Foreseeing from small pieces where a 2-RDM bound needs help: 8 electrons in 7 orbitals of 1,2,4-triazole with its C3–H7 bond stretched to 1.40 Å

1,2,4-triazole (C₂H₃N₃, SMILES c1nc[nH]n1, with its heavy atoms numbered from the left), with its C3–H7 bond stretched from 1.07 to 1.40 Å. Bond lengths in Å: N2–C3, C1–N5 1.31; C3–N4 1.35. We keep 8 electrons in 7 localized RHF/6-31G orbitals, and freeze the other 28. Filled in the mean field: 1 = σ(C3–H7), 2 = sp(N5), 3 = π(N2–C3), 4 = π(C1–N5). Empty: 5 = π*(N2–C3–N4), 6 = π*(C1–N5), 7 = σ*(C3–H7).

H = Σ h_pq E_pq + ½ Σ (pq|rs)(E_pq E_rs − δ_qr E_ps), where E_pq = a_p†a_q + b_p†b_q, and a and b annihilate up and down electrons. Our bounds are for this finite model, defined by these rounded integrals, with h_pq = h_qp, (pq|rs) = (qp|rs) = (rs|pq) and all others zero. Repulsion integrals under 8 were replaced by their mean field. All energies are in millihartree.
h11 = −2564, h22 = −3019, h33 = −2533, h44 = −2763, h55 = −2257, h66 = −2343, h77 = −1995, h12 = −10, h17 = −280, h27 = 17, h34 = 9, h35 = 68, h36 = −37, h45 = 54, h46 = 263, h56 = −105
(11|11) = 605, (11|22) = 162, (11|33) = 305, (11|44) = 196, (11|55) = 378, (11|66) = 194, (11|77) = 582, (22|22) = 775, (22|33) = 212, (22|44) = 478, (22|55) = 243, (22|66) = 429, (22|77) = 162, (33|33) = 481, (33|44) = 279, (33|55) = 425, (33|66) = 331, (33|77) = 302, (44|44) = 475, (44|55) = 281, (44|66) = 453, (44|77) = 196, (55|55) = 469, (55|66) = 303, (55|77) = 371, (66|66) = 479, (66|77) = 195, (77|77) = 607
(13|13) = 11, (15|15) = 27, (17|17) = 163, (24|24) = 43, (26|26) = 36, (34|34) = 22, (35|35) = 107, (36|36) = 51, (45|45) = 31, (46|46) = 127, (56|56) = 40, (57|57) = 19
(11|17) = 27, (11|27) = 12, (11|34) = −39, (11|35) = −79, (11|36) = −27, (11|45) = 58, (22|17) = 25, (22|27) = −21, (22|34) = −9, (22|36) = 45, (22|45) = −76, (22|46) = −157, (22|56) = 67, (33|17) = 70, (33|35) = 63, (33|36) = −66, (33|45) = 28, (33|46) = 41, (33|56) = −62, (44|17) = 36, (44|27) = −10, (44|34) = 18, (44|36) = 50, (44|45) = −56, (44|46) = −53, (44|56) = 31, (55|17) = 101, (55|34) = −28, (55|35) = −17, (55|36) = −51, (55|45) = 44, (55|56) = −20, (66|17) = 34, (66|27) = −9, (66|34) = 32, (66|35) = 39, (66|36) = 39, (66|45) = −48, (77|17) = −9, (77|27) = 13, (77|34) = −36, (77|35) = −74, (77|36) = −27, (77|45) = 55
(13|15) = −17, (13|37) = 8, (13|57) = −13, (14|15) = 10, (15|37) = −12, (15|57) = 21, (17|34) = −13, (17|35) = −33, (17|45) = 21, (24|25) = −14, (24|26) = −38, (25|26) = 12, (34|35) = 22, (34|36) = 15, (34|45) = −11, (34|46) = 33, (34|56) = −9, (35|36) = −32, (35|45) = −23, (35|46) = 11, (35|56) = −40, (36|45) = −18, (36|56) = 26, (37|57) = −11, (45|46) = 24, (45|56) = −11, (46|56) = −43

We want to raise a lower bound on the energy E of the lowest singlet. In a large molecule, trying every condition would be too slow. Can small pieces of it, as in the method of increments, tell us which to add? The variational 2-RDM (two-electron reduced density matrix) lower bound, or bootstrap, is a semidefinite program. Its unknowns are the one- and two-body moments (expectation values), and it minimizes ⟨H⟩ under conditions that the true state meets. The moments that it finds, the minimizer, need not be those of any state. They can be taken real, and averaged over spin rotations and the changes of orbitals' signs that leave H unchanged. We start with the sum rules ⟨N⟩ = 8, ⟨E_pq N⟩ = 8⟨E_pq⟩ and ⟨S²⟩ = 0, and with ⟨O†O⟩ ≥ 0 for every O that removes two electrons (the P condition), adds two (Q) or moves one (G). At each step we try several further conditions, and keep the cheapest that gains at least two thirds as much as the best.

For orbital 1, say, α1 = a1†a1, β1 = b1†b1, α1′ = 1 − α1, n1 = E11, m1 = 2 − n1, S1 is its spin, and z1, s1 and d1 project on zero, single and double occupation. A configuration lists the number of electrons in each orbital. The upper bound comes from a trial state, here the lowest singlet eigenvector, at −13120.886. Its main configurations, with their weights rounded down, are 2222000 91.7%, 2220020 2.3%, 0222002 1.7%, 2202200 1.5%, 2220110 0.43%, 2211200 0.41%. Numbers are computed in floating point unless they are called proved. Proved bounds are rounded outwards. Unproved energies and gains can be off by 1 in their last digit, as we round them so that they add up. Working uses the printed numbers, an expectation value given without working uses the unrounded moments, and a 0 may be a small number rounded.

We group each empty orbital with the filled one with which it has the largest exchange integral (pq|pq), which gives {1,7}, {2}, {3,5} and {4,6}. A piece is a few of these groups, with the other orbitals frozen at their mean-field occupations. P, Q and G are exact for two electrons or two holes, so the error starts with pairs of groups. We compare them with the lowest singlet of each such piece that has two to four empty orbitals.
piece | filled orbitals | largest integral that excites both | gap
{1,3,5,7} | σ(C3–H7) and π(N2–C3) | (17|35) = −33 | 2.167
{1,4,6,7} | σ(C3–H7) and π(C1–N5) | none | 0.002
{3,4,5,6} | π(N2–C3) and π(C1–N5) | (35|45) = −23 | 2.512
If these errors simply added, the whole bound's would be 4.681.

Step 1. P, Q and G give −13128.234, which leaves a gap of 7.348. We show a few of the moments, rounded, in units of 10⁻⁴. We mostly pick ones that differ a lot from the trial state's, or that a test below depends on.
moment | meaning | trial state | minimizer
z1 | σ(C3–H7) empty | 188 | 225
m1n5 | holes in σ(C3–H7) times electrons in π*(N2–C3–N4) | 68 | 305
m1n6 | holes in σ(C3–H7) times electrons in π*(C1–N5) | 27 | 428
m1n7 | holes in σ(C3–H7) times electrons in σ*(C3–H7) | 777 | 890
n6n7 | electrons in π*(C1–N5) times electrons in σ*(C3–H7) | 27 | 385
E53² | a pair from π(N2–C3) to π*(N2–C3–N4) | −2512 | −2753
E31E75 | electrons from σ(C3–H7) to π(N2–C3) and from π*(N2–C3–N4) to σ*(C3–H7) | 262 | 433
Against the trial state, the minimizer changes the terms of H that move no electrons by +7.65. Among the others, it saves most on moving a pair from π(N2–C3) to π*(N2–C3–N4) (−2.58), then a pair from π(N2–C3) to π*(C1–N5) (−2.37), then a pair from π(C1–N5) to π*(C1–N5) (−2.26).
With K = n5 + n6 + n7 electrons excited, ⟨K(K − 1)⟩/⟨K⟩ would be 1 for double excitations alone. It is 1.09 in the trial state and 2.01 in the minimizer, whose excitations come in larger bunches.

To find the numbered tests, we scan thousands of simple inequalities at the minimizer, and pick a few that it breaks, favouring short ones with a large estimated gain.

Erdahl's T2 condition is ⟨O†O + OO†⟩ ≥ 0 for any sum O of products of a creator followed by two annihilators. The three-body terms cancel.
(1) This tests the amplitude for moving two electrons from σ(C3–H7) and π*(N2–C3–N4) to π(N2–C3) and σ*(C3–H7) with the T2 operators u = b1†a1a7 and v = b3†a1a5, writing (u,v) for ⟨u†v + vu†⟩.
(u,u) = ⟨α1β1′α7 + α1′β1α7′⟩ = ⟨½ m1 − z1 + ⅔ S1·S7⟩ = ½(458) − 225 + ⅔(−10) ≈ −2.7, which is already impossible
(v,v) = ⟨α1β3′α5 + α1′β3α5′⟩ = ⟨½ m1 − ¼ m1m3 − ¼ m1n5 + ¼ m3n5 + ⅓ S1·S3 + ⅓ S1·S5 + ⅓ S3·S5⟩ = ½(458) − ¼(313) − ¼(305) + ¼(1106) + ⅓(−6) + ⅓(11) + ⅓(−18) ≈ 347
(u,v) = ⟨−a7†b3†b1a5⟩ = ⟨−⅓ E31E75 − ⅙ E71E35⟩ = −⅓(433) − ⅙(−244) ≈ −104
For O = 5u + v, (O,O) = 25(−2.7) + 347 + 10(−104) = −760.5, which is impossible. The trial state gives 51.

(2) An odd number of electrons in σ(C3–H7), π*(N2–C3–N4) and σ*(C3–H7) leaves a net spin. With Y = m1 − n5 − n7 + 1 and T = S1 + S5 + S7, Y + 2Tz is odd, so its square is at least 1, and averaging over rotations gives 3Y² + 4T² ≥ 3.
⟨Y²⟩ = ⟨1 + 3 m1 − n5 − n7 + 2 z1 + 2 d5 + 2 d7 − 2 m1n5 − 2 m1n7 + 2 n5n7⟩ = 10000 + 3(458) − 699 − 460 + 2(225) + 2(289) + 2(214) − 2(305) − 2(890) + 2(195) = 9671
⟨T²⟩ = ⟨¾ s1 + ¾ s5 + ¾ s7 + 2 S1·S5 + 2 S1·S7 + 2 S5·S7⟩ = ¾(8) + ¾(122) + ¾(32) + 2(11) + 2(−10) + 2(−30) = 63.5
⟨3Y² + 4T² − 3⟩ = 3(9671) + 4(63.5) − 30000 = −733, which is impossible. The trial state gives 1.7.

T1 is like T2, but for products of three annihilators. Braces limit O to some orbitals. Doublet or quartet limits O to that spin. We can ask that a few orbitals have a positive reduced density matrix, with only the electron numbers and spins that the other orbitals can complete. Its higher moments are new unknowns, shared with any other condition on those orbitals.
A condition's cost is its number of Lagrange multipliers: one for an equation or inequality, and r(r + 1)/2 for each spin block with r rows, which makes 3724 for P, Q and G. Its gain is the rise in the bound when we add it and solve again. Its gain in its piece is defined in the same way, for the piece made of its own orbitals, with the conditions kept so far that lie there.
condition | cost | gain in its piece | gain
T1 on {1,3,5,7} | 220 | 2.113 | 2.383
T1 on {1,4,6,7} | 220 | 0.000 | 0.134
T1 on {3,4,5,6} | 220 | 2.414 | 2.415
quartet T2 on {1,3,5,7} | 300 | 2.113 | 2.050
quartet T2 on {1,4,6,7} | 300 | 0.000 | 0.134
density matrix of {3,4,5,6} | 902 | 2.512 | 3.429
We keep T1 on {3,4,5,6}, and the gap falls to 4.933.

Step 2.
moment | meaning | trial state | minimizer
d7 | σ*(C3–H7) doubly occupied | 185 | 217
z1 | σ(C3–H7) empty | 188 | 222
m1n6 | holes in σ(C3–H7) times electrons in π*(C1–N5) | 27 | 236
n6n7 | electrons in π*(C1–N5) times electrons in σ*(C3–H7) | 27 | 231
E51² | a pair from σ(C3–H7) to π*(N2–C3–N4) | −303 | −927
⟨K(K − 1)⟩/⟨K⟩ is 1.64, against 1.09 in the trial state.

The negative eigenvalues of the whole T1 matrix, over spin orbitals, add up to −1294 in those units, with most weight on products of the orbitals 157 (14%), 357 (8%), 137 (7%) and 135 (6%). Those of T2 add up to −7102, led by 3†17 (4%), 5†17 (4%), 1†17 (4%) and 7†17 (4%).

(3) This tests the amplitude for moving two electrons from σ(C3–H7) and π*(N2–C3–N4) to π(N2–C3) and σ*(C3–H7) with the T2 operators u = b1†a1a7, v = b3†a1a5 and w = b4†a4a7.
(u,u) = ⟨α1β1′α7 + α1′β1α7′⟩ = ⟨½ m1 − z1 + ⅔ S1·S7⟩ = ½(455) − 222 + ⅔(−8) ≈ 0.2
(v,v) = ⟨α1β3′α5 + α1′β3α5′⟩ = ⟨½ m1 − ¼ m1m3 − ¼ m1n5 + ¼ m3n5 + ⅓ S1·S3 + ⅓ S1·S5 + ⅓ S3·S5⟩ = ½(455) − ¼(251) − ¼(255) + ¼(998) + ⅓(−10) + ⅓(10) + ⅓(−9) = 347.5
(w,w) = ⟨α4β4′α7 + α4′β4α7′⟩ = ⟨½ m4 − z4 + ⅔ S4·S7⟩ = ½(716) − 313 + ⅔(14) ≈ 54
(u,v) = ⟨−a7†b3†b1a5⟩ = ⟨−⅓ E31E75 − ⅙ E71E35⟩ = −⅓(414) − ⅙(−215) ≈ −102
(u,w) = ⟨−a1†b4†b1a4⟩ = ⟨⅔ S1·S4⟩ = ⅔(−7) ≈ −4.7
(v,w) = 0
For O = 9u + 2v + w, (O,O) = 81(0.2) + 4(347.5) + 54 + 36(−102) + 18(−4.7) + 4(0) ≈ −2296, which is impossible. The trial state gives 285.

(4) The spin of σ*(C3–H7) can't pair fully with σ(C3–H7) and π*(N2–C3–N4) at once. They have spin j ≤ 1, and its product with a spin ½ is at least −(j + 1)/2. So S7·(S1 + S5) ≥ −s7.
⟨s7 + S1·S7 + S5·S7⟩ = 17 + (−8) + (−24) = −15, which is impossible. The trial state gives 3.7.

T2′ extends T2 by letting each of its two squares add its own single annihilators, on any of the same orbitals, to O.
condition | cost | gain in its piece | gain
T1 on {1,4,6,7} | 220 | 0.000 | 0.086
quartet T2 on {1,3,5,7} | 300 | 2.113 | 2.102
quartet T2 on {3,4,5,6} | 300 | 0.000 | 0.448
density matrix of {1,4,6,7} | 902 | 0.002 | 0.294
density matrix of {3,4,5,6} | 902 | 0.098 | 1.014
T1 on {1,3,4,5,6,7} | 2695 | 3.102 | 3.300
T2′ on {1,3,5,7} | 2928 | 2.165 | 2.552
We keep T1 on {1,3,4,5,6,7}, and the gap falls to 1.633.

Step 3.
moment | meaning | trial state | minimizer
z2 | sp(N5) empty | 8 | 15
m1n6 | holes in σ(C3–H7) times electrons in π*(C1–N5) | 27 | 128
n6n7 | electrons in π*(C1–N5) times electrons in σ*(C3–H7) | 27 | 124
S2·S7 | spin correlation of sp(N5) and σ*(C3–H7) | 0 | −6
E51E73 | electrons from σ(C3–H7) to π*(N2–C3–N4) and from π(N2–C3) to σ*(C3–H7) | 294 | 483
⟨K(K − 1)⟩/⟨K⟩ is 1.29, against 1.09 in the trial state.

(5) W = 2 S2·S7 + S1·S2 vanishes unless sp(N5) has an unpaired electron. If only orbital 7 has one too, W ≥ −3/2, and if only 1 has, W ≥ −¾. If both have, W is ¾ in the quartet and −¾ ± ½√3 in the doublets. So, rounding down, W ≥ −(13/8) s2.
⟨(13/8) s2 + 2 S2·S7 + S1·S2⟩ = (13/8)(3) + 2(−6) + (−3) ≈ −10.1, which is impossible. The trial state gives 0.

From here on, if no candidate gains much, we also try T2′ on one or two pieces of three groups, which we pick by an estimate on the whole molecule.
condition | cost | gain in its piece | gain
quartet T2 on {1,3,5,7} | 300 | 2.113 | 0.000
quartet T2 on {1,4,6,7} | 300 | 0.000 | 0.000
quartet T2 on {1,2,4,6,7} | 1275 | 0.000 | 0.068
quartet T2 on {2,3,4,5,6} | 1275 | 0.206 | 0.263
T2′ on {1,3,5,7} | 2928 | 2.165 | 0.000
T2′ on {3,4,5,6} | 2928 | 0.098 | 0.447
The last addition has cut the gain of quartet T2 on {1,3,5,7} from 2.102 to 0.000. We keep T2′ on {3,4,5,6}, and the gap falls to 1.186.

Step 4.
moment | meaning | trial state | minimizer
z2 | sp(N5) empty | 8 | 12
m1n6 | holes in σ(C3–H7) times electrons in π*(C1–N5) | 27 | 78
n6n7 | electrons in π*(C1–N5) times electrons in σ*(C3–H7) | 27 | 97
S2·S3 | spin correlation of sp(N5) and π(N2–C3) | 0 | 4
E51E73 | electrons from σ(C3–H7) to π*(N2–C3–N4) and from π(N2–C3) to σ*(C3–H7) | 294 | 444
Against the trial state, the minimizer changes the terms of H that move no electrons by +2.02. Among the others, it saves most on moving two electrons from σ(C3–H7) and π(N2–C3) to π*(N2–C3–N4) and σ*(C3–H7) (−0.64), then two electrons from σ(C3–H7) and π(C1–N5) to π*(N2–C3–N4) and σ*(C3–H7) (−0.53), then a pair from π(N2–C3) to π*(C1–N5) (−0.47).

The negative eigenvalues of T1 add up to −109, led by 157 (16%), 257 (13%), 277 (13%) and 466 (6%). Those of T2 add up to −1025, led by 1†27 (4%), 7†17 (3%), 3†25 (3%) and 2†27 (3%).

(6) The spin of π(N2–C3) can couple to sp(N5) only while that holds one electron, and S2·S3 is −¾ in a singlet and ¼ in a triplet. So S2·S3 ≤ ¼ s2.
⟨¼ s2 − S2·S3⟩ = ¼(1) − 4 = −3.75, which is impossible. The trial state gives 0.

condition | cost | gain in its piece | gain
T1 on {1,2,3,5,7} | 875 | 2.113 | 0.016
density matrix of {1,3,5,7} | 902 | 2.167 | 0.172
quartet T2 on {2,3,4,5,6} | 1275 | 0.000 | 0.013
T2′ on {1,4,6,7} | 2928 | 0.002 | 0.000
T2′ on {2,3,4,5,6} | 10455 | 0.009 | 0.350
T2′ on {1,3,4,5,6,7} | 30201 | 0.573 | 0.999
We keep T2′ on {1,3,4,5,6,7}, and the gap falls to 0.187.

At two of the four steps, a condition with the largest gain in its piece also gained most in the whole. These four additions cost 36044. Leaving out each addition in turn would lose 0.000, 0.000, 0.000 and 0.999. So T2′ on {3,4,5,6}, for one, could now be dropped. For comparison, P, Q and G would leave 1.241 with all of T1 at a cost of 6958, or 0.123 with all of T2′ at a cost of 74781.

For the conditions that we kept, the Lagrange multipliers write H as a constant plus terms with nonnegative expectation values (a sum-of-squares certificate, too long to print). Rounding them and the trial state, checking in exact arithmetic and rounding the result outwards proves −13121.073 ≤ E ≤ −13120.885.
Evaluating the certificate in the trial state shows where the remaining gap is, rounded so as to add up: 0.008 in P, 0.018 in Q, 0.074 in G and 0.087 in T2′ on {1,3,4,5,6,7}. The other conditions have under 0.001 each.